Onsager's bound with moving nuclei: two of charge 6 and mass 1, with eight of charge −1

In the 3D continuum and in atomic units, two particles of mass 1 and charge 6 and eight of mass 1 and charge −1 interact by Coulomb forces alone. No exchange symmetry is imposed. Bound E, the bottom of the spectrum at zero total momentum.

Final and intermediate bounds are rounded outwards (lower ones down, upper ones up), with their coefficients rounded in the safe direction. Gaps come from the printed bounds.

1. Equal shares. Drop the repulsions, and let each particle split its kinetic energy equally among its attractive pairs. Each of the 16 pairs is a hydrogen atom, ak² − 6/r ≥ −36/(4a), where k is conjugate to r and a = 1/16 + 1/4 = 5/16. So E ≥ −576/(4·(5/16)) = −460.8.

2. Tuned shares. Write the momenta as Q/2 + uᵢ for the positive particles and −Q/8 + vⱼ for the negative ones, where Σ uᵢ = Σ vⱼ = 0. Let S = Σ uᵢ² and S′ = Σ vⱼ². The commutators of rᵢⱼ with uᵢ, −vⱼ and Q are 1/2, 7/8 and 1 times the canonical one. The kinetic energy is S/2 + S′/2 + 5Q²/16. Since (1/2)·0.356 + (7/8)·0.712 + 0.199 = 1, k = 0.356uᵢ − 0.712vⱼ + 0.199Q is conjugate to rᵢⱼ, and Σ k² ≤ 1.0139S + 1.0139S′ + 0.63362Q². With a = 0.493, aΣ k² is at most the kinetic energy, term by term, so E ≥ −576/(4·0.493) ≥ −292.1.

3. Onsager's argument. Split 1/r = w + s with s = δ/(e^(δr) − 1). At wavenumber cδ, w's Fourier transform is proportional to 1/c² − Σ 2n/(n² + c²)², which is positive (Mathieu). So Σ qᵢqⱼw ≥ 0 with i = j included, and w(0) = δ/2. The w terms of all pairs are at least −(2·36 + 8)δ/4. Of the s terms keep only the attractions, with the last step's a and Hulthén's ak² − 6s ≥ −(6 − aδ)²/(4a):
E ≥ −16(6 − 0.493δ)²/(4·0.493) − 20δ ≥ −292.1 + 28δ − 1.972δ². At δ = 7.1, E ≥ −192.8.

4. A trial state. Form two separate atoms. In a product of e^(−ζr) about a nucleus, the recoil's cross terms vanish, and the reduced mass is 1/2. Each pair repels by 5ζ/8.
With four particles attached, the energy 4ζ² − 24ζ + 15ζ/4 is −6561/256 at ζ = 81/32.
So E ≤ −2·(6561/256) = −6561/128 ≤ −51.2.

Result: −192.8 ≤ E ≤ −51.2. Relative to the trial state's total binding, 51.2, the gaps are 800% (equal shares), 471% (tuned shares) and 277% (Onsager).

Second case. Two particles of mass 2 and charge 6 and eight of mass 1 and charge −1 interact by Coulomb forces alone.

1. Equal shares. Each of the 16 pairs is a hydrogen atom, ak² − 6/r ≥ −36/(4a), where k is conjugate to r and a = 1/32 + 1/4 = 9/32. So E ≥ −576/(4·(9/32)) = −512.

2. Tuned shares. The kinetic energy is S/4 + S′/2 + 3Q²/16. Since (1/2)·0.279 + (7/8)·0.788 + 0.171 = 1, k = 0.279uᵢ − 0.788vⱼ + 0.171Q is conjugate to rᵢⱼ, and Σ k² ≤ 0.62273S + 1.2419S′ + 0.46786Q². With a = 0.400, aΣ k² is at most the kinetic energy, term by term, so E ≥ −576/(4·0.400) = −360.

3. Onsager's argument. The w terms of all pairs are at least −(2·36 + 8)δ/4.
E ≥ −16(6 − 0.400δ)²/(4·0.400) − 20δ ≥ −360 + 28δ − 1.6δ². At δ = 8.8, E ≥ −237.6.

4. A trial state. Form two separate atoms. In a product of e^(−ζr) about a nucleus, the recoil's cross terms vanish, and the reduced mass is 2/3. Each pair repels by 5ζ/8.
With four particles attached, the energy 3ζ² − 24ζ + 15ζ/4 is −2187/64 at ζ = 27/8.
So E ≤ −2·(2187/64) = −2187/32 ≤ −68.3.

Result: −237.6 ≤ E ≤ −68.3. Relative to the trial state's total binding, 68.3, the gaps are 650% (equal shares), 427% (tuned shares) and 248% (Onsager).

Third case. Two particles of mass 4 and charge 6 and eight of mass 1 and charge −1 interact by Coulomb forces alone.

1. Equal shares. Each of the 16 pairs is a hydrogen atom, ak² − 6/r ≥ −36/(4a), where k is conjugate to r and a = 1/64 + 1/4 = 17/64. So E ≥ −576/(4·(17/64)) = −9216/17 ≥ −542.2.

2. Tuned shares. The kinetic energy is S/8 + S′/2 + Q²/8. Since (1/2)·0.212 + (7/8)·0.85 + 0.15025 = 1, k = 0.212uᵢ − 0.85vⱼ + 0.15025Q is conjugate to rᵢⱼ, and Σ k² ≤ 0.35956S + 1.445S′ + 0.36121Q². With a = 0.346, aΣ k² is at most the kinetic energy, term by term, so E ≥ −576/(4·0.346) = −72000/173 ≥ −416.2.

3. Onsager's argument. The w terms of all pairs are at least −(2·36 + 8)δ/4.
E ≥ −16(6 − 0.346δ)²/(4·0.346) − 20δ ≥ −416.2 + 28δ − 1.384δ². At δ = 10, E ≥ −274.6.

4. A trial state. Form two separate atoms. In a product of e^(−ζr) about a nucleus, the recoil's cross terms vanish, and the reduced mass is 0.8. Each pair repels by 5ζ/8.
With four particles attached, the energy 5ζ²/2 − 24ζ + 15ζ/4 is −41.00625 at ζ = 4.05.
So E ≤ −2·41.00625 ≤ −82.0.

Result: −274.6 ≤ E ≤ −82.0. Relative to the trial state's total binding, 82.0, the gaps are 561% (equal shares), 408% (tuned shares) and 235% (Onsager).

Fourth case. Two particles of mass 10 and charge 6 and eight of mass 1 and charge −1 interact by Coulomb forces alone.

1. Equal shares. Each of the 16 pairs is a hydrogen atom, ak² − 6/r ≥ −36/(4a), where k is conjugate to r and a = 1/160 + 1/4 = 0.25625. So E ≥ −576/(4·0.25625) = −23040/41 ≥ −562.0.

2. Tuned shares. The kinetic energy is S/20 + S′/2 + 7Q²/80. Since (1/2)·0.143 + (7/8)·0.907 + 0.134875 = 1, k = 0.143uᵢ − 0.907vⱼ + 0.134875Q is conjugate to rᵢⱼ, and Σ k² ≤ 0.16360S + 1.6453S′ + 0.29107Q². With a = 0.300, aΣ k² is at most the kinetic energy, term by term, so E ≥ −576/(4·0.300) = −480.

3. Onsager's argument. The w terms of all pairs are at least −(2·36 + 8)δ/4.
E ≥ −16(6 − 0.300δ)²/(4·0.300) − 20δ ≥ −480 + 28δ − 1.2δ². At δ = 12, E ≥ −316.8.

4. A trial state. Form two separate atoms. In a product of e^(−ζr) about a nucleus, the recoil's cross terms vanish, and the reduced mass is 10/11. Each pair repels by 5ζ/8.
With four particles attached, the energy 2.2ζ² − 24ζ + 15ζ/4 is −32805/704 at ζ = 405/88.
So E ≤ −2·(32805/704) = −32805/352 ≤ −93.1.

Result: −316.8 ≤ E ≤ −93.1. Relative to the trial state's total binding, 93.1, the gaps are 504% (equal shares), 416% (tuned shares) and 240% (Onsager).